Ising model on the Kekulé-distorted honeycomb lattice, with J₁, J₂, J₃ and J₅

The infinite Kekulé-distorted honeycomb lattice has sites (0,−2), (2,−2), (−2,0), (2,0), (−2,2), (0,2), repeated with periods (7,0) and (0,7), with metric R² = x² + xy + y². Each site has a spin σ = ±1, and H = Σ J σᵢσⱼ, counting each pair once, with couplings labelled by symmetry class.

class | R² | example | pairs per site
1 | 4 | (2,0) to (0,2) | 1
2 | 9 | (2,0) to (5,0) | 1/2
3 | 12 | (−2,0) to (0,2) | 1
5 | 19 | (5,0) to (0,2) | 2

Bound the ground-state energy per site, E₀, for (J₁, J₂, J₃, J₅) = (3, −2, 2, −1), (8, 4, 4, 1), (−8, −5, 4, 1) and (3, 1, −1, 1).

With spatial averages C = ⟨σᵢσⱼ⟩, the energy per site is E = J₁C₁ + (1/2)J₂C₂ + J₃C₃ + 2J₅C₅. An inequality that holds in every state of a small cluster can be averaged over all the cluster's symmetry images. That makes it a linear constraint on these moments in any configuration, periodic or not. Below, a, b, c, … are the values on a cluster's sites, in order, and brackets give the classes of their pairs. Each step adds a constraint that the last optimum violates, and minimizes E again. The steps were picked from a wider search, with the final certificate known.

For (3, −2, 2, −1), E = 3C₁ − C₂ + 2C₃ − 2C₅. Term by term, E ≥ −8 at the moments (C₁, C₂, C₃, C₅) = (−1, 1, −1, 1).
On the triangle a (2,0), b (−2,2), c (0,2) [ac, bc in class 1; ab in 3], ⟨(a+b+c)²⟩ = 3 + 4C₁ + 2C₃ ≥ 1, as the sum is odd, so L₁ = 1 + 2C₁ + C₃ ≥ 0. It was −2 at the last optimum; now linear programming gives E ≥ −5 at (0, 1, −1, 1).
On the triangle a (2,−2), b (5,0), c (0,2) [ac in 3; ab, bc in 5], (a−b+c)² ≥ 1 gives L₂ = 1 + C₃ − 2C₅ ≥ 0. It was −2; now E ≥ −4 at (−1, 1, 1, 1).
On (2,0), (5,0), (0,2) [ac in 1; ab in 2; bc in 5], (a−b+c)² ≥ 1 gives L₃ = 1 + C₁ − C₂ − C₅ ≥ 0. It was −2; now E ≥ −3 at (0, 1, −1, 0).
On (2,−2), (−2,0), (0,2) [all pairs in class 3], (a+b+c)² ≥ 1 gives L₄ = 1 + 3C₃ ≥ 0. It was −2; now E ≥ −8/3 at (−1/3, 1/3, −1/3, 1/3).
The certificate is E + 8/3 = L₁ + (1/2)L₂ + L₃ + (1/6)L₄, in which no term is negative. From above, a search of periodic cells suggests σ = −1 only where 4x − y ≡ 1, 5, 6, 9, 10, 11, 12, 13, 17 mod 21 (18-site cell). Per cell 12 of 18, 3 of 9, 12 of 18 and 12 of 36 pairs are antiparallel, which matches the optimum, so E₀ = −8/3.
Relative to the ordering energy (a uniformly random configuration’s energy minus this one’s), 8/3, the gap went 200%, 88%, 50%, 13%, 0, and dropping one constraint reopens it to 50% (L₁), 25% (L₂), 50% (L₃) or 13% (L₄). For general couplings the multipliers are (2J₁ + J₂)/4 on L₁, (J₂ − 4J₅)/4 on L₂, −J₂/2 on L₃ and (2J₃ + 2J₅ − J₁ − J₂)/6 on L₄. Varying J₂ alone, the proof holds for −4 ≤ J₂ ≤ −1. Below −4 the structure is beaten by σ = +1 only where x + y ≡ 0 mod 7 (6-site cell), with moments (−1/3, 1, −1/3, −1/3). Above −1 it is beaten by σ = −1 only where x − y ≡ 4, 5 mod 7 (6-site cell), with moments (−1, −1, 1, 1).

For (8, 4, 4, 1), E = 8C₁ + 2C₂ + 4C₃ + 2C₅. With L₁ to L₄, E ≥ −8 at (−1, −1, 1, −1).
On the sites of L₃, (a+b+c)² ≥ 1 gives L₅ = 1 + C₁ + C₂ + C₅ ≥ 0. It was −2; now E ≥ −16/3 at (−1/3, −1, −1/3, 1/3).
The certificate is E + 16/3 = 3L₁ + (1/3)L₄ + 2L₅. Take σ = −1 only where y ≡ 0, 5, 9 mod 14 (12-site cell). Per cell 8 of 12, 4 of 6, 8 of 12 and 16 of 24 pairs are antiparallel, and the moments are (−1/3, −1/3, −1/3, −1/3), so E₀ = −16/3.
Relative to the ordering energy, 16/3, the gap went 50%, 0, and dropping one constraint reopens it to 75% (L₁), 13% (L₄) or 50% (L₅). The simpler choice of σ = −1 only where x − y ≡ 4, 5 mod 7 (6-site cell) has moments (−1, −1, 1, 1), so the certificate's nonzero term is L₄ = 4, and it lies (1/3)·4 = 4/3 above the lower bound.

For (−8, −5, 4, 1), E = −8C₁ − (5/2)C₂ + 4C₃ + 2C₅. With L₁ to L₅, E ≥ −83/6 at (1, 1, −1/3, −1).
On the sites of L₁, (a+b−c)² ≥ 1 gives L₆ = 1 − 2C₁ + C₃ ≥ 0. It was −4/3; now E ≥ −17/2 at (1, 1, 1, −1).
On the sites of L₃, (b+c−a)² ≥ 1 gives L₇ = 1 − C₁ − C₂ + C₅ ≥ 0. It was −2; now E ≥ −35/6 at (1/3, 1, −1/3, 1/3).
The certificate is E + 35/6 = (1/4)L₂ + (1/3)L₄ + (11/4)L₆ + (5/2)L₇. Take σ = −1 only where y ≡ 2, 5 mod 14 (12-site cell). Per cell 4 of 12, 0 of 6, 8 of 12 and 8 of 24 pairs are antiparallel, which matches the optimum, so E₀ = −35/6.
Relative to the ordering energy, 35/6, the gap went 137%, 46%, 0, and dropping one constraint reopens it to 11% (L₄), 63% (L₆) or 46% (L₇). Dropping just L₂ costs nothing. As C₂ = 1 − (1/2)L₂ + (1/2)L₆ − L₇, and C₂ ≤ 1 always, any configuration within ε of E₀ has 1 − 2ε ≤ C₂ ≤ 1.

For (3, 1, −1, 1), E = 3C₁ + (1/2)C₂ − C₃ + 2C₅. With L₁ to L₇, E ≥ −11/2 at (−1, 1, 1, −1).
On (5,0), (0,2), (2,5) [all pairs in class 5], (a+b+c)² ≥ 1 gives L₈ = 1 + 3C₅ ≥ 0. It was −2; now E ≥ −9/2 at (−1, 1/3, 1, −1/3).
The certificate is E + 9/2 = (1/2)L₅ + (1/2)L₈ + (5/2)(1 + C₁) + (1 − C₃). Take σ = −1 only where 2x + y ≡ 2, 5, 10, 11 mod 14 (12-site cell). Per cell 12 of 12, 2 of 6, 0 of 12 and 16 of 24 pairs are antiparallel, which matches the optimum, so E₀ = −9/2.
Relative to the ordering energy, 9/2, the gap went 22%, 0, and dropping one constraint reopens it to 15% (L₅) or 22% (L₈). For general couplings the multipliers are J₂/2 on L₅, (4J₅ − J₂)/6 on L₈, (2J₁ − J₂)/2 on (1 + C₁) and −J₃ on (1 − C₃). Varying J₅ alone, the proof holds for J₅ ≥ 1/4. Below 1/4 the structure is beaten by σ = −1 only where x − y ≡ 4, 5 mod 7 (6-site cell), with moments (−1, −1, 1, 1).

The searches whose results were kept took 0.4 s.